Lowest level of a pentomino with repulsive and attractive walls

· A ·
B C D
· E ·

In the union of these 5 unit squares, a particle has the energy ∫|∇ψ|² + ∮αψ², so that ∂ψ/∂n + αψ = 0 on the boundary. Here α = −2 along the left of B, the left of E and the bottom of D; and α = 1 on every other wall. Bound the lowest eigenvalue λ, in the continuum, and decide its sign. Also bound s = ∫ψ² over the walls with α = −2, for the normalized ground state.

Bounds are rounded outwards (lower ones down, upper ones up). Gaps and the bounds on s come from the printed numbers.

A constant ψ gives λ ≤ (1×9 − 2×3)/5 = 3/5. Along a straight run of squares, the energy per unit probability is at least the lowest level of an interval with the same length and end coefficients.

direction | runs | length | α at the ends | level ≥
along x | A | 1 | 1, 1 | 1.707
along x | BCD | 3 | −2, 1 | −4.001
along x | E | 1 | −2, 1 | −4.096
along y | ACE | 3 | 1, 1 | 0.434
along y | B | 1 | 1, 1 | 1.707
along y | D | 1 | −2, 1 | −4.096

No square's two runs are cheaper than D's, so slicing gives λ ≥ −8.097.

From above, try a piecewise bilinear ψ with these corner values:

 ·  0  0  ·
20  2  1  0
19  4  2  2
 ·  5  0  ·

Summed over A to E, ∫|∇ψ|² = (16 + 1644 + 28 + 16 + 84)/6 = 298 and ∫ψ² = (28 + 5376 + 196 + 64 + 312)/36 = 166. The integral of ψ² is 1214/3 where α = −2 and 312 where α = 1. So λ ≤ −299/249 ≤ −1.200.

Hersch's method gives each shared edge its own number p, and adds p∫ψ² over that edge to the energy on one side and −p∫ψ² on the other, which changes nothing in total. Each square then separates into intervals with these Robin coefficients at their ends (α at walls), and λ is at least the lowest square's level. The table gives each interval's two coefficients and its ground state, with rounded constants and coordinates measured within the square, and adds up the exact levels, each rounded down.

square | x ends: ground state | y ends: ground state | level ≥
A | (1, 1): cos(1.31x − 0.65) | (−2, 1): cosh(2.02(1−y) + 0.54) | 1.707 − 4.096 = −2.389
B | (−2, 0.6): cosh(2.04(1−x) + 0.30) | (1, 1): cos(1.31y − 0.65) | −4.151 + 1.707 = −2.444
C | (−0.6, −0.9): cosh(1.32x − 0.49) | (−0.9, 2): sinh(0.719(1−y) + 0.38) | −1.746 − 0.517 = −2.263
D | (0.9, 1): cos(1.28x − 0.61) | (−2, 1): cosh(2.02(1−y) + 0.54) | 1.632 − 4.096 = −2.464
E | (−2, 1): cosh(2.02(1−x) + 0.54) | (1, 0.9): cos(1.28y − 0.66) | −4.096 + 1.632 = −2.464

Hence λ ≥ −2.464, set by D and E. Subdividing tightens this. Each row below uses the optimal p on its grid for the lower bound, and Rayleigh–Ritz with piecewise biquadratic functions for the upper one. The best trial state's kinetic energy is 3.95. Graded parts grow as 1:3:5:… from both ends.

parts per side | numbers p | functions | lower | upper | gap/kinetic energy | time
1 | 4 | 33 | −2.438 | −2.277 | 4.1% | 10 ms
2 equal | 28 | 105 | −2.378 | −2.338 | 1.0% | 20 ms
4 graded | 136 | 369 | −2.3566 | −2.3471 | 0.24% | 30 ms
8 graded | 592 | 1377 | −2.3512 | −2.3489 | 0.058% | 70 ms
16 graded | 2464 | 5313 | −2.34970 | −2.34914 | 0.014% | 0.3 s

The attraction pulls λ below zero, which the bilinear trial state is the first to prove.

If α = −2 is changed to β, the old ground state shows that the new level is at most −2.34914 + (β + 2)s.

β | lower | upper | hence
−3 | −7.2951 | −7.2948 | s ≤ 4.95
−2.2 | −3.1633 | −3.1626 | s ≤ 4.08
−1.8 | −1.6370 | −1.6354 | s ≥ 3.56
−1 | 0.2470 | 0.2491 | s ≥ 2.59

The best biquadratic trial state has s = 3.82, with 89.4% along the left of B, 8.1% along the left of E and 2.5% along the bottom of D.